Carrying a lower bound's operators from one molecule to another: 6 electrons in 5 orbitals of dioxirane with its O2–O3 bond stretched to 1.60 Å

Dioxirane (CH₂O₂, SMILES C1OO1, with its heavy atoms numbered from the left), with its O2–O3 bond stretched from 1.40 to 1.60 Å. Bond lengths in Å: C–O2 1.37. We keep 6 electrons in 5 delocalized RHF/cc-pVDZ orbitals, named by their main parts, and freeze the other 18. Filled in the mean field: 1 = σ(C–O2) + σ(O2–O3), 2 = σ(C–O2) − σ(O2–O3), 3 = p(O2). Empty: 4 = σ*(O2–O3), 5 = σ*(C–O2).

Let a_p and b_p remove an up and a down electron from orbital p, and E_pq = a_p†a_q + b_p†b_q. Then H = Σ h_pq E_pq + ½ Σ (pq|rs) (E_pq E_rs − δ_qr E_ps) is defined by these rounded integrals, with h_pq = h_qp and (pq|rs) = (qp|rs) = (rs|pq). Any others are set to zero. That can drop small repulsion integrals, apart from their mean field, which we add to h. With that and the rounding, this H is only a model of the active space. Energies are in millihartree.
h11 = −4167, h22 = −3420, h33 = −3660, h44 = −2943, h55 = −2690, h12 = −167, h14 = −405, h15 = 472, h24 = 469, h25 = 282, h45 = 142
(11|11) = 765, (11|22) = 591, (11|33) = 619, (11|44) = 566, (11|55) = 647, (22|22) = 584, (22|33) = 574, (22|44) = 572, (22|55) = 512, (33|33) = 791, (33|44) = 545, (33|55) = 550, (44|44) = 646, (44|55) = 462, (55|55) = 651
(12|12) = 100, (13|13) = 51, (14|14) = 79, (15|15) = 138, (23|23) = 27, (24|24) = 163, (25|25) = 51, (34|34) = 23, (35|35) = 25, (45|45) = 21
(11|12) = 50, (11|14) = 90, (11|15) = −65, (11|24) = −47, (11|25) = −36, (11|45) = −32, (22|12) = 13, (22|14) = 27, (22|15) = −85, (22|24) = −48, (22|25) = −52, (22|45) = −3, (33|12) = 58, (33|14) = 106, (33|15) = −146, (33|24) = −154, (33|25) = −88, (33|45) = −36, (44|12) = −55, (44|14) = 6, (44|15) = −95, (44|24) = 13, (44|25) = −31, (44|45) = −10, (55|12) = 84, (55|14) = 76, (55|15) = −7, (55|24) = −68, (55|25) = −21, (55|45) = −14
(12|14) = 34, (12|15) = −7, (12|24) = −68, (12|25) = −29, (13|23) = 13, (13|34) = 18, (13|35) = −27, (14|15) = −39, (14|24) = −84, (14|25) = −16, (14|45) = −32, (15|24) = 57, (15|25) = 64, (15|45) = 27, (23|34) = −14, (23|35) = −12, (24|25) = 49, (24|45) = 21, (25|45) = 3, (34|35) = −7

E₀ is the lowest energy of this finite-basis H for 6 electrons with total spin 0. ⟨H⟩ is linear in the moments γ_pq = ⟨E_pq⟩ and Γ(pq|rs) = ⟨E_pq E_rs⟩ − δ_qr γ_ps, the spin-free one- and two-electron reduced density matrices (RDMs). As H is real, we can take the state to be real, with γ_pq = γ_qp and Γ(pq|rs) = Γ(rs|pq) = Γ(qp|sr). Minimizing ⟨H⟩ over all values of the moments that meet a chosen set of necessary conditions is a semidefinite program, and gives a lower bound (the variational 2-RDM method, or bootstrap).

Our operators are the excitations E_pq, the triplet excitations M_pq = √6 b_p†a_q, the singlet pairs S_pq = b_q a_p + b_p a_q, the triplet pairs T_pq = √6 a_q a_p, the hole pairs S† and T†, and c_p = √2 a_p and c†. The square roots only clear fractions. Averaging a state over all directions of its spin leaves γ and Γ unchanged, so we always do so, for trial states too. Then γ and Γ determine the averages of our operators' products, through ⟨a_p†a_q⟩ = γ_pq/2, ⟨a_p†b_r†b_s a_q⟩ = [2Γ(pq|rs) + Γ(ps|rq)]/6 and ⟨a_p†a_r†a_s a_q⟩ = [Γ(pq|rs) − Γ(ps|rq)]/6, and the same with a and b exchanged.

The N-representability conditions that we impose are:
- Sum rules, two for the number of electrons and one for the total spin: Σ γ_pp = 6, Σ_r Γ(pq|rr) = 5γ_pq and Σ_r Γ(pr|rq) = −γ_pq.
- The square O†O has ⟨O†O⟩ ≥ 0 for every real combination O of the operators in a chosen basis, so that their moment matrix ⟨A†B⟩ is positive semidefinite. It has a block for each type of operator, and the constant 1 counts as type E. Complete blocks give the P (S, T), Q (S†, T†) and G (E, M) conditions.

For a cubic operator O, the three-body terms cancel in the anticommutator {O†, O} = O†O + OO†, which we take as its square. So ⟨{O†, O}⟩ ≥ 0 is one more condition on the same moments (Erdahl). Cubic operators in the basis get blocks of their own, with entries ⟨{A†, B}⟩. The blocks Ec and Ma hold the products E_pq c_r (spin 1/2) and M_pq a_r (spin 3/2), and if complete they give the T2 condition. Sc and Ta hold S_pq c_r (spin 1/2) and T_pq a_r (spin 3/2), and give T1. Not all are independent, as S_pq c_r + S_qr c_p + S_rp c_q = 0.

This H is small enough to diagonalize, so we do that first. To make a trial state, we take the main kets of the exact lowest state, and optimize and round their amplitudes. This trial state, which we don't normalize, gives an upper bound. In its kets, pq creates the singlet pair a_p†b_q† + a_q†b_p†, and pp creates a_p†b_p†.
ψ = 1000|11 22 33⟩ − 177|11 33 44⟩ − 63|12 33 44⟩ − 56|22 33 55⟩ − 34|22 33 44⟩ − 33|11 33 45⟩ + 33|12 33 55⟩ − 28|11 33 55⟩ − 24|11 22 44⟩ − 22|15 24 33⟩ + 19|33 44 55⟩ + 17|22 33 45⟩ + 16|11 24 33⟩ − 14|11 22 55⟩ + 14|11 25 33⟩ + 14|14 22 33⟩ + 9|11 22 45⟩ − 5|14 33 55⟩ + 4|11 44 55⟩ − 4|25 33 44⟩ + 3|14 25 33⟩ + 2|11 25 44⟩
Its energy is U ≈ −13641.199, and its correlation energy, counted from its first ket, is 67. The orbitals hold 1.98, 1.92, 2.00, 0.08 and 0.02 electrons. By the gap we mean U minus the lower bound, and by a gain or loss a rise or fall of the lower bound. We also use E₀ to judge our progress and decide when to stop.

We start with every linear and quadratic operator in the basis. The bound is then −13643.564.

At each step we look for single operators or small groups that would rule out the current minimizer, and shortlist them, mainly by cheap estimates that use ψ. We try each candidate by solving again, and keep the one that raises the bound most per operator. Those that we show or work through are picked afterwards: the winner, and a sample that favours large gains and violations. Choices are made before rounding, and ties or very near ties are broken arbitrarily. Gains, losses and computed bounds follow from the rounded gaps, so a very small gain or loss shows as zero. Moments, matrix entries, weights and other diagnostics are each rounded from unrounded values, so they can disagree in the last digits, or show as zero when small. Numbers are computed in floating point unless they are called proved. Proved bounds are rounded outwards, and the windows between them come from the printed numbers, as do percentages. By the minimizer we mean the optimal moments, taken near their analytic centre if they aren't unique.

The dual solution is a certificate: it writes ⟨H⟩ as the bound plus nonnegative terms, such as weighted squares. A term's slack is its value in ψ, so the slacks add up to the gap and show where the bound, or ψ, falls short. In a tight certificate, an operator's square can therefore have a large weight only if the operator nearly annihilates ψ. A certificate's split into squares isn't unique, so squares that we quote in different places can come from different splits.

Step 1. The gap is 2.365. We try 25 candidates, and show 6.
Slack in each block or other part of the certificate, leaving out any that rounds to zero: E 1.33, M 0.33, S 0.08, S† 0.26, T† 0.37.
Terms with most slack, taking at most one from each block: the square of E12 − 0.79 E24 − 0.58 E15 + 0.57 + … with weight 114 has 0.5; the square of T15† − 0.84 T24† + 0.44 T14† + 0.28 T25† + … with weight 56 has 0.28.
The off-diagonal moments that lower the minimizer's energy most, relative to ψ, are Γ(15|33) = 0.004 (−0.003 in ψ; coefficient −292 in ⟨H⟩, counting every term with this moment), Γ(24|25) = −0.080 (−0.063 in ψ; coefficient 98 in ⟨H⟩) and γ24 = 0.0242 (0.0256 in ψ; coefficient 938 in ⟨H⟩).
Gains from some candidates: M11a2 and M51a5 → 0.084; M21a2, M21a5, M22a4 and M54a5 → 0.254; M21a5, M22a4 and M54a5 → 0.131; M21a5 and M54a5 → 0.024; M33a4 → 0.004; S11c5, S22c5, S25c4 and S55c1 → 0.156.
A larger group can help where its members can't. So when progress is slow, we may also add many of a block's operators at once, and repeatedly drop those that the certificate needs least. Of the groups along the way that are small enough for one step (never over 14) and keep over 15% of the gain that the pruning starts with, we take the one that gains most per operator. Blocks that are hardly violated or lack fewer than four operators are left out. A dash means that the operators added gain too little to be worth pruning, or that pruning left no such group. In block Ec the pruning starts from only 64 of the missing operators.
block | lowest eigenvalue if complete | missing operators | gain from all | group left by pruning | its gain | per operator
Ec | −0.016 | 125 | 2.300 | – | – | –
Ma | −0.018 | 50 | 1.988 | M11a2, M12a4, M12a5, M21a4, M22a5, M41a2, M41a5, M42a5, M52a5 | 1.052 | 0.117
Sc | −0.021 | 50 | 1.773 | S11c2, S14c5, S22c1, S24c5, S33c1, S44c1, S44c2, S55c1, S55c2, S55c4 | 0.774 | 0.077
We keep M11a2, M12a4, M12a5, M21a4, M22a5, M41a2, M41a5, M42a5 and M52a5.

If a square averages to −v at the minimizer, forcing it up to zero should raise the bound by about kv²/2, where k is its stiffness. A new operator often gains more than that, since it allows other squares too. One extra solve gives the stiffness of every square: 1/k = gᵀ(∇²Φ)⁻¹g, where g is the gradient of that average with respect to the independent moments, and Φ = −μ Σ log det is the interior-point solver's barrier, summed over the blocks and scalar inequalities, at the central path's point with μ = gap/200.

Step 2. The gap is 1.313. We try 25 candidates, and show 7.
add | lowest eigenvector of the enlarged matrix | eigenvalue −v | eigenvector's square in ψ | k | kv²/2 | gain
M31a3 | 0.7 M11a2 − 0.6 M31a3 − 0.3 M52a5 − 0.2 M41a5 + … | −0.0014 | 0.00025 | 32000 | 0.031 | 0.062
M32a3 | 0.7 M32a3 − 0.5 M12a4 − 0.3 M11a2 + 0.3 M52a5 + … | −0.0019 | 0.00053 | 38000 | 0.069 | 0.098
M42a4 | 0.8 M42a4 + 0.4 M12a4 + 0.3 M11a2 − 0.2 M22a5 + … | −0.0036 | 0.00091 | 9600 | 0.062 | 0.098
M51a4 | 0.8 M12a4 − 0.4 M11a2 − 0.4 M52a5 − 0.1 M51a4 + … | −0.00040 | 0.0012 | 12000 | 0.001 | 0.004
M51a5 | 0.6 M51a5 − 0.5 M41a5 + 0.4 M52a5 + 0.4 M11a2 + … | −0.0024 | 0.0012 | 12000 | 0.035 | 0.085
M54a5 | 0.8 M54a5 − 0.3 M21a4 − 0.3 M41a5 − 0.2 M12a4 + … | −0.0037 | 0.00053 | 11000 | 0.075 | 0.107
S15c4, S25c4 | 0.8 S25c4 − 0.6 S15c4 | −0.00054 | 0.0020 | 10000 | 0.001 | 0.002
We keep M54a5, which takes two electrons from σ*(O2–O3) and σ*(C–O2) and puts one into σ*(C–O2).

Step 3. The gap is 1.206. We try 23 candidates, and show 8.
Terms with most slack: the square of E24 + E15 − 0.76 E14 − 1.51 + … with weight 135 has 0.36; the square of S33† − 0.61 S12† + 0.43 S11† + 0.15 S14† + … with weight 97 has 0.15.
The minimizer has Γ(11|44) = 0.1471 (0.1442 in ψ). For A = M32a3, B = M12a4, C = M12a5 and D = M21a4,
⟨{A†, A}⟩ = 3γ33 − Γ(22|33) − 2Γ(23|32) − 3Γ(33|33) = 0.0003
⟨{A†, B}⟩ = −2Γ(13|34) − Γ(14|33) = 0.00178, ⟨{B†, B}⟩ = 3γ11 − 2Γ(11|22) − 2Γ(11|44) − Γ(12|21) − Γ(14|41) + Γ(22|44) − Γ(24|42) = 0.0220
⟨{A†, C}⟩ = −2Γ(13|35) − Γ(15|33) = 0.0013, ⟨{B†, C}⟩ = −2Γ(11|45) − Γ(14|51) + Γ(22|45) − Γ(24|52) = −0.0541, ⟨{C†, C}⟩ = 3γ11 − 2Γ(11|22) − 2Γ(11|55) − Γ(12|21) − Γ(15|51) + Γ(22|55) − Γ(25|52) = 0.208
⟨{A†, D}⟩ = 0, ⟨{B†, D}⟩ = −3Γ(12|12) = −0.0359, ⟨{C†, D}⟩ = 0, ⟨{D†, D}⟩ = 3γ22 − 2Γ(11|22) + Γ(11|44) − Γ(12|21) − Γ(14|41) − 2Γ(22|44) − Γ(24|42) = 0.21
So O = A − 0.7B − 0.2C − 0.1D has ⟨{O†, O}⟩ = −0.0017, against 0.0014 in ψ.
Adding M32a3 would give the enlarged matrix the lowest eigenvalue −0.0021, whose eigenvector's square has stiffness 34000, which suggests a gain of 0.075. It gains 0.109.
Gains from other candidates: M24a5 and M44a5 → 0.113; M33a4 → 0.047; M33a5 → 0.099; M42a4 → 0.109; M44a5 → 0.068; M51a4 → 0.002; M52a4 → 0.051.
We keep M32a3, which takes two electrons from σ(C–O2) − σ(O2–O3) and p(O2) and puts one into p(O2). The new certificate has M32a3 in the square of M32a3 − 0.71 M12a4 + 0.66 M54a5 + 0.42 M22a5 + …, with weight 37, and its cross terms with M32a3 supply 53 of the coefficient 212 of Γ(14|33) in ⟨H⟩.

Step 4. The gap is 1.097. We try 23 candidates, and show 10.
(a) The minimizer has Γ(11|44) = 0.1468 (0.1442 in ψ) and Γ(12|44) = 0.0502 (0.0494 in ψ; coefficient −110 in ⟨H⟩). For A = M11a4, B = M21a4, C = M12a5 and D = M51a2,
⟨{A†, A}⟩ = 3γ11 − 3Γ(11|11) − Γ(11|44) − 2Γ(14|41) = 0.0342
⟨{A†, B}⟩ = 3γ12 − 3Γ(11|12) − 2Γ(12|44) − Γ(14|42) = −0.0687, ⟨{B†, B}⟩ = 3γ22 − 2Γ(11|22) + Γ(11|44) − Γ(12|21) − Γ(14|41) − 2Γ(22|44) − Γ(24|42) = 0.2053
⟨{A†, C}⟩ = Γ(12|45) − Γ(15|42) = −0.0451, ⟨{B†, C}⟩ = 0, ⟨{C†, C}⟩ = 3γ11 − 2Γ(11|22) − 2Γ(11|55) − Γ(12|21) − Γ(15|51) + Γ(22|55) − Γ(25|52) = 0.209
⟨{A†, D}⟩ = −Γ(14|25) − 2Γ(15|24) = 0.136, ⟨{B†, D}⟩ = −3Γ(24|25) = 0.216, ⟨{C†, D}⟩ = 3Γ(15|15) = −0.34, ⟨{D†, D}⟩ = 3γ55 + Γ(11|22) − 2Γ(11|55) − Γ(12|21) − Γ(15|51) − 2Γ(22|55) − Γ(25|52) = 5.70
So O = A + 0.4B + 0.17C − 0.03D has ⟨{O†, O}⟩ = −0.0020, against 0.0010 in ψ.
Adding M11a4 and M51a2 would give eigenvalue −0.0032 and stiffness 27000, so we expect 0.14. They gain 0.240, and separately they gain 0.048 and 0.074.
(b) The minimizer has Γ(11|44) = 0.1468 (0.1442 in ψ) and Γ(12|54) = 0.0090 (0.0074 in ψ; coefficient 0 in ⟨H⟩). For A = M12a4, B = M22a4 and C = M22a5,
⟨{A†, A}⟩ = 3γ11 − 2Γ(11|22) − 2Γ(11|44) − Γ(12|21) − Γ(14|41) + Γ(22|44) − Γ(24|42) = 0.0221
⟨{A†, B}⟩ = 3γ12 − 3Γ(12|22) − 2Γ(12|44) − Γ(14|42) = −0.01813, ⟨{B†, B}⟩ = 3γ22 − 3Γ(22|22) − Γ(22|44) − 2Γ(24|42) = 0.0309
⟨{A†, C}⟩ = −2Γ(12|54) − Γ(14|52) = −0.00995, ⟨{B†, C}⟩ = −Γ(22|45) − 2Γ(24|52) = −0.01564, ⟨{C†, C}⟩ = 3γ22 − 3Γ(22|22) − Γ(22|55) − 2Γ(25|52) = 0.0374
So O = A + 0.9B + 0.6C has ⟨{O†, O}⟩ = −0.00087, against 0.0026 in ψ.
Adding M22a4 would give eigenvalue −0.0022 and stiffness 14000, so we expect 0.034. It gains 0.070.
Gains from other candidates: M11a4 → 0.048; M21a2 → 0.048; M24a5, M44a5 and M51a4 → 0.145; M31a3 → 0.017; M33a4 → 0.020; M33a5 → 0.027; M51a2 → 0.074; M52a4 → 0.042.
We keep M11a4 and M51a2.

With 13 operators added, the gap is 0.857. We stop here, because the gap is small enough. Complete blocks would leave 0.050. We try removing each cubic operator in turn, but drop none.

The sum-of-squares certificate for the conditions that we chose, rounded to rational numbers and verified in exact arithmetic, proves E₀ ≥ −13642.057. These are some of its main squares:
weight | operator | slack
179 | M11a2 − 0.55 M52a5 − 0.35 M41a5 − 0.31 M54a5 + … | 0.07
117 | M11a4 − 0.5 M22a5 + 0.34 M12a5 − 0.24 M32a3 + … | 0.02
70 | M54a5 + 0.22 M12a4 + 0.2 M12a5 − 0.17 M32a3 + … | 0.01
35 | M22a5 + 0.84 M21a4 + 0.73 M12a4 + 0.48 M41a5 + … | 0.01
Since M41a5 takes an electron from the nearly empty σ*(C–O2), and its adjoint puts an electron into the nearly full σ(C–O2) + σ(O2–O3), both nearly annihilate ψ, and its square averages to only 0.042 there.
Since M12a4 puts an electron into the nearly full σ(C–O2) + σ(O2–O3), and its adjoint puts an electron into the nearly full σ(C–O2) − σ(O2–O3), both nearly annihilate ψ, and its square averages to only 0.020 there.

With the trial state, we have proved −13642.057 ≤ E₀ ≤ −13641.199, a window of 0.858, or 1.3% of ψ's correlation energy. Our earlier diagonalization gave E₀ ≈ −13641.238, so the lower bound is off by 0.819 and the upper by 0.039.

The next molecule: Oxirane (C₂H₄O, SMILES C1CO1, with its heavy atoms numbered from the left), with its C2–H7 bond stretched from 1.08 to 1.85 Å. Bond lengths in Å: C2–O 1.39. We keep 6 electrons in 5 delocalized RHF/6-31G* orbitals, named by their main parts, and freeze the other 18. Filled in the mean field: 1 = σ(C2–O), 2 = σ(C2–H7) + p(O), 3 = σ(C2–H7) − p(O). Empty: 4 = σ*(C2–H7), 5 = σ*(C2–O). We choose molecules whose active orbitals, when localized, have the same pattern of σ and π bonds, if any. We number each one's orbitals to match the last as well as we can, by their integrals and mean-field density, and carry each operator over by those numbers. H now has these integrals:
h11 = −3554, h22 = −2172, h33 = −2876, h44 = −1936, h55 = −2382, h12 = 76, h13 = 16, h14 = 23, h15 = 252, h23 = 304, h24 = −353, h25 = −72, h34 = −56, h35 = −63, h45 = −130
(11|11) = 791, (11|22) = 369, (11|33) = 580, (11|44) = 378, (11|55) = 671, (22|22) = 427, (22|33) = 365, (22|44) = 446, (22|55) = 373, (33|33) = 585, (33|44) = 334, (33|55) = 518, (44|44) = 523, (44|55) = 408, (55|55) = 649
(12|12) = 14, (13|13) = 48, (14|14) = 18, (15|15) = 167, (23|23) = 116, (24|24) = 137, (25|25) = 17, (34|34) = 45, (35|35) = 26, (45|45) = 27
(11|12) = −28, (11|13) = −13, (11|14) = −10, (11|15) = −74, (11|23) = −107, (11|24) = 118, (11|25) = 24, (11|34) = 20, (11|35) = 20, (11|45) = 47, (22|12) = 4, (22|13) = 16, (22|14) = 9, (22|15) = 5, (22|23) = 35, (22|24) = −14, (22|25) = 4, (22|34) = 3, (22|45) = 2, (33|12) = −20, (33|13) = −14, (33|14) = −17, (33|15) = −104, (33|23) = −135, (33|24) = 88, (33|25) = 15, (33|34) = −18, (33|35) = 23, (33|45) = 29, (44|12) = 14, (44|13) = 19, (44|14) = 25, (44|15) = 64, (44|23) = 80, (44|24) = −4, (44|34) = 35, (44|35) = −3, (44|45) = −4, (55|12) = −17, (55|13) = −14, (55|15) = −11, (55|23) = −62, (55|24) = 125, (55|25) = 4, (55|34) = 41, (55|35) = 6, (55|45) = 22
(12|13) = −9, (12|14) = 11, (12|15) = 22, (12|23) = 20, (12|24) = −4, (12|25) = −5, (12|34) = 9, (12|35) = 11, (13|14) = 9, (13|15) = 12, (13|23) = 12, (13|24) = 2, (13|25) = 17, (13|35) = −15, (13|45) = 15, (14|15) = 34, (14|23) = 23, (14|24) = 10, (14|25) = 2, (14|34) = 16, (14|35) = 6, (14|45) = 8, (15|23) = 90, (15|24) = 10, (15|25) = −16, (15|34) = 53, (15|35) = −18, (15|45) = −16, (23|24) = −36, (23|25) = −12, (23|34) = 34, (23|35) = −11, (23|45) = −18, (24|25) = −5, (24|34) = 52, (24|35) = −3, (24|45) = 10, (25|34) = −9, (25|45) = 18, (34|35) = −5, (34|45) = −3, (35|45) = 10

As before, we first diagonalize H and make a trial state:
ψ = 1000|11 22 33⟩ − 222|11 33 44⟩ − 81|22 33 55⟩ + 72|11 23 44⟩ − 37|11 22 44⟩ − 24|15 22 34⟩ − 19|22 33 45⟩ + 18|11 22 34⟩ + 17|33 44 55⟩ − 16|11 22 55⟩ + 12|12 33 44⟩ + 11|13 22 44⟩ + 10|11 25 34⟩ − 10|12 33 55⟩ − 9|13 22 55⟩ − 8|22 33 44⟩ − 8|23 44 55⟩ + 7|13 22 45⟩ − 6|11 33 55⟩ + 6|12 33 45⟩ + 5|11 33 45⟩ + 5|15 23 44⟩ + 5|15 33 44⟩ + 5|22 34 55⟩ + 5|22 44 55⟩ + 4|11 22 45⟩ + 4|11 24 35⟩ + 4|11 44 55⟩ + 4|15 22 33⟩ + 3|25 33 44⟩ − 2|11 22 35⟩ + 2|11 25 33⟩ + 2|12 34 55⟩ − 2|14 22 33⟩ + 2|14 33 55⟩ + 2|15 24 33⟩ − |11 25 44⟩ + |14 22 55⟩ − |15 22 44⟩ − |24 33 55⟩
Its energy is U ≈ −10563.213, and its correlation energy, counted from its first ket, is 62. The orbitals hold 1.98, 1.90, 1.98, 0.12 and 0.02 electrons.

With the same 13 cubic operators, the bound is −10564.373 and the gap is 1.160. This is what removing some of them would lose, for the last H and for this one:
operator | loss before | loss now
M12a4 | 0.111 | 0.018
M21a4 | 0.273 | 0.034
M22a5 | 0.580 | 0.005
M32a3 | 0.091 | 0.000
M41a2 | 0.279 | 0.010
M41a5 | 0.480 | 0.001
M42a5 | 0.299 | 0.000
M51a2 | 0.192 | 0.022
M54a5 | 0.233 | 0.098

Step 1. The gap is 1.160. We try 41 candidates, and show 6.
add | eigenvector | −v | in ψ | k | kv²/2 | gain
M11a3 | 0.7 M41a5 − 0.5 M11a3 − 0.3 M11a2 + 0.2 M52a5 + … | −0.0024 | 0.0014 | 15000 | 0.043 | 0.069
M11a3, M43a4, M51a4 | 0.7 M41a5 − 0.4 M43a4 − 0.4 M11a3 + 0.3 M52a5 + … | −0.0050 | 0.0014 | 14000 | 0.18 | 0.289
M11a5 | 0.9 M11a5 − 0.3 M12a4 − 0.2 M21a4 − 0.2 M22a5 + … | −0.0026 | 0.0023 | 21000 | 0.071 | 0.092
M14a5 | 0.7 M41a5 + 0.5 M52a5 − 0.4 M11a2 − 0.016 M14a5 + … | −0.00068 | 0.0025 | 28000 | 0.006 | 0.009
M21a5, M22a4, M23a4 | 0.7 M22a4 − 0.5 M21a5 − 0.3 M11a4 + 0.2 M23a4 + … | −0.0049 | 0.0021 | 15000 | 0.18 | 0.253
M52a3 | 0.9 M12a4 − 0.3 M11a2 + 0.2 M52a5 − 0.03 M52a3 + … | −0.00088 | 0.0023 | 18000 | 0.007 | 0.007
We keep M11a3, M43a4 and M51a4.

Step 2. The gap is 0.871. We try 39 candidates, and show 6.
Terms with most slack: the square of E15 + 0.47 E34 + 0.36 E24 − 0.4 + … with weight 263 has 0.14; the square of M41a5 + 0.97 M52a5 − 0.76 M11a2 − 0.64 M43a4 + … with weight 42 has 0.08.
add | eigenvector | −v | in ψ | k | kv²/2 | gain
M11a5 | 0.9 M11a5 − 0.2 M21a4 − 0.2 M22a5 + 0.2 M11a4 + … | −0.0011 | 0.0014 | 34000 | 0.021 | 0.022
M11a5, M23a5, M32a5 | 0.6 M22a5 − 0.5 M11a5 + 0.4 M23a5 + 0.2 M21a4 + … | −0.0047 | 0.0014 | 9500 | 0.10 | 0.130
M11a5, M32a5 | 0.7 M22a5 − 0.6 M11a5 + 0.2 M32a5 + 0.2 M52a5 + … | −0.0032 | 0.0012 | 12000 | 0.061 | 0.075
M11a5, M51a5 | 0.7 M11a5 − 0.6 M51a5 − 0.2 M22a5 − 0.2 M21a4 + … | −0.0024 | 0.0016 | 33000 | 0.10 | 0.114
M32a5 | 0.8 M22a5 + 0.3 M54a5 + 0.3 M41a5 + 0.3 M32a5 + … | −0.0015 | 0.00093 | 19000 | 0.021 | 0.025
M51a3 | 0.7 M11a4 − 0.6 M54a5 + 0.2 M52a5 − 0.012 M51a3 + … | −0.00038 | 0.00073 | 240000 | 0.017 | 0.024
We keep M11a5 and M51a5. The new certificate has M51a5 in the square of M51a5 − 0.93 M11a5 − 0.32 M11a3 + 0.17 M22a5 + …, with weight 44.

In tables, O combines the new operators, and perhaps some already in the basis, so that its square has a negative average at the minimizer.

Steps 3 to 6, showing only what we keep:
step | gap | add | O | ⟨{O†, O}⟩ | in ψ | gain
3 | 0.757 | M14a5 | M51a5 − 0.5 M41a5 − 0.3 M52a5 − 0.03 M42a5 − 0.016 M14a5 | −0.00036 | 0.00090 | 0.047
4 | 0.710 | M32a5 | M22a5 − 0.6 M11a5 + 0.4 M52a5 + 0.3 M32a5 + 0.1 M12a5 + 0.1 M21a4 | −0.0016 | 0.0033 | 0.037
5 | 0.673 | M13a4, M31a4 | M13a4 + 0.8 M54a5 + 0.7 M12a4 + 0.2 M31a4 + 0.02 M51a2 − 0.01 M41a2 | −0.0011 | 0.0038 | 0.076
6 | 0.597 | M52a3 | M12a4 + 0.6 M13a4 + 0.5 M11a4 − 0.03 M52a3 + 0.02 M51a2 | −0.00060 | 0.0016 | 0.034

With 10 operators added, the gap is 0.563. We stop here to keep the program small. We try removing each cubic operator in turn, and drop M32a3, which adds little. The gap is then 0.566.

The sum-of-squares certificate for the conditions that we chose, rounded to rational numbers and verified in exact arithmetic, proves E₀ ≥ −10563.779. These are some of its main squares:
weight | operator | slack
489 | E15 + 0.27 E44 − 0.18 E11 + 0.18 E22 + … | 0.13
71 | M11a5 − 0.58 M51a5 − 0.24 M12a4 + 0.2 M11a4 + … | 0.02
30 | M12a4 + 0.77 M13a4 + 0.34 M54a5 − 0.22 M51a5 + … | 0.03
22 | M41a5 − 0.66 M43a4 + 0.63 M52a5 − 0.62 M11a3 + … | 0.02
The sum E22 + E44 counts the electrons in σ(C2–H7) + p(O) and σ*(C2–H7) together, and that number fluctuates much less than its parts: its variance is 0.021 in ψ, against 0.22 for E44 alone.

With the trial state, we have proved −10563.779 ≤ E₀ ≤ −10563.212, a window of 0.567, or 0.91% of ψ's correlation energy. Our earlier diagonalization gave E₀ ≈ −10563.246, so the lower bound is off by 0.533 and the upper by 0.034.

Here is a summary, with the gap that each H has if we give it the final basis, or complete blocks:
molecule | gap at first | added | dropped | kept | gap then | with the final basis | with complete blocks
1 | 2.365 | 13 | 0 | 13 | 0.857 | 0.732 | 0.050
2 | 1.160 | 10 | 1 | 22 | 0.566 | 0.566 | 0.041